Heisenberg network of seven spins with a mode that reaches three spins

With Pauli matrices X, Y, Z, and no cut-off on the quanta, whose energy is the unit,
H = h + a†a + gV(a + a†), g = 0.8,
h = 0.25(X₁ + X₂ + X₃ + X₄ + X₅ + X₆ + X₇) + X₁X₂ + Y₁Y₂ + Z₁Z₂ + X₂X₃ + Y₂Y₃ + Z₂Z₃ + X₂X₅ + Y₂Y₅ + Z₂Z₅ + X₂X₆ + Y₂Y₆ + Z₂Z₆ + X₃X₄ + Y₃Y₄ + Z₃Z₄ + X₄X₅ + Y₄Y₅ + Z₄Z₅ + X₄X₆ + Y₄Y₆ + Z₄Z₆ + X₆X₇ + Y₆Y₇ + Z₆Z₇,
V = Z₁ + Z₅ + Z₇.
Enclose the lowest energy E.

Bounds are rounded outwards (lower ones down, upper ones up). Gaps come from the printed numbers.

h has the lowest level −13.153. With |A|² = A†A, dropping |a + gV|² leaves h − 0.64V² ≥ −15.541, where
V² = 3 + 2(Z₁Z₅ + Z₁Z₇ + Z₅Z₇).
The bound ignores the commutators
C = [h, V] = −0.5i(Y₁ + Y₅ + Y₇) + 2i(X₁Y₂ − Y₁X₂ − X₂Y₅ + Y₂X₅ − X₄Y₅ + Y₄X₅ − X₆Y₇ + Y₆X₇),
D = [V, C] = −X₁ − X₅ − X₇ − 4(X₁X₂ + Y₁Y₂ + X₂X₅ + Y₂Y₅ + X₄X₅ + Y₄Y₅ + X₆X₇ + Y₆Y₇),
C†C = 32.75 + 4X₂ + 2(X₄ + X₆) − 8(Z₁Z₂ − X₁X₅ − X₂X₄ − Y₂Y₄ + Z₂Z₅ + Z₄Z₅ + Z₆Z₇) + 8.5Y₁Y₅ + 0.5(Y₁Y₇ + Y₅Y₇) − 2(X₁Y₂Y₅ + Y₁Y₂X₅ + X₁Y₂Y₇ − Y₁X₂Y₇ − Y₁X₄Y₅ + Y₁Y₄X₅ − Y₁X₆Y₇ + Y₁Y₆X₇ − X₂Y₅Y₇ + Y₂X₅Y₇ − X₄Y₅Y₇ + Y₄X₅Y₇ − Y₅X₆Y₇ + Y₅Y₆X₇) + 4Y₁X₂Y₅ − 8(X₁Y₂X₄Y₅ − X₁Y₂Y₄X₅ − Y₁X₂X₄Y₅ + Y₁X₂Y₄X₅ + X₁Y₂X₆Y₇ − X₁Y₂Y₆X₇ − Y₁X₂X₆Y₇ + Y₁X₂Y₆X₇ − X₂Y₅X₆Y₇ + X₂Y₅Y₆X₇ + Y₂X₅X₆Y₇ − Y₂X₅Y₆X₇ − X₄Y₅X₆Y₇ + X₄Y₅Y₆X₇ + Y₄X₅X₆Y₇ − Y₄X₅Y₆X₇).

Eigenstates have ⟨[H, Va]⟩ = ⟨(C − V)a − gV²⟩ = 0. Adding cg times this and its adjoint turns the square into |a + g(1 − c)V − gcC|², and leaves h − g²[(1 + c²)V² − c(1 − c)D + c²C†C]. Its lowest level, a lower bound on E for any c, is at least −15.443 at c = 0.02, −15.411 at 0.03, −15.375 at 0.05, −15.448 at 0.1 and −15.756 at 0.15 (near the best of eleven values tried, 60 ms in all). For c = 0.05 the operator is
h − 0.6416V² + 0.0304D − 0.0016C†C.

The adiabatic bound works with the coordinate q = (a + a†)/2 instead. The zero-point energy of an oscillator of frequency κ gives a†a ≥ (1 − κ²)q² − (1 − κ)/2, and what is left can be minimized at each q. The lowest level of h + 1.6qV is concave in q, so it lies above its chords, and its slope is at most 4.8 in size. At q = 0, ±0.4, …, ±2.8 it is at least −13.153, −13.645, −14.516, −15.703, −17.434, −19.237, −21.064, −22.907. With κ = 0.05 the worst piece is −10.102 − 4.5675q + 0.9975q² − 0.475, at q ≈ 2.289, so E ≥ −15.806. A finer and wider grid gives −15.803 at κ = 0.05, and a coherent state at q = 2.3 gives E ≤ −15.314.

Ritz gives −13.594 with 1 quantum, −13.853 with 2, −14.315 with 4, −15.143 with 8 and −15.32791 with 16. From below, E ≥ x if every 128×128 pivot Fₙ = h + n − x − (n + 1)g²VFₙ₊₁⁻¹V is positive, where a completed square shows Fₙ ≥ n/2 for large n. With that and Ritz at 37 quanta, E is in [−15.3282627, −15.3282626] (0.8 s). Relative to the shift from h's level (≈ 2.18) the gaps are 9.8% (square), 2.1% (commutator) and 22% (adiabatic).

uncertified means | h | V² | D | C†C
lowest level at c = 0 | −10.62 | 7.69 | 10.34 | 49.31
at c = 0.05 | −10.20 | 8.32 | 7.66 | 47.20
Ritz state, with ⟨a†a⟩ ≈ 5.2 | −10.09 | 8.42 | 7.08 | 47.81

As g varies, with the lower bounds on the left:
g | square | commutator (c) | adiabatic (κ) | E | coherent state
0.2 | −13.248 | −13.203 (0.1) | −13.231 (0.85) | [−13.185, −13.184] | −13.152
0.4 | −13.558 | −13.372 (0.1) | −13.441 (0.6) | [−13.296, −13.295] | −13.161
0.6 | −14.189 | −13.757 (0.1) | −13.834 (0.25) | [−13.573, −13.572] | −13.409
0.8 | −15.541 | −15.375 (0.05) | −15.803 (0.05) | [−15.329, −15.328] | −15.314
1.2 | −22.314 | −22.177 (0.03) | −22.640 (0) | [−22.146, −22.145] | −22.137
1.6 | −32.157 | −32.052 (0.02) | −32.530 (0) | [−32.032, −32.031] | −32.028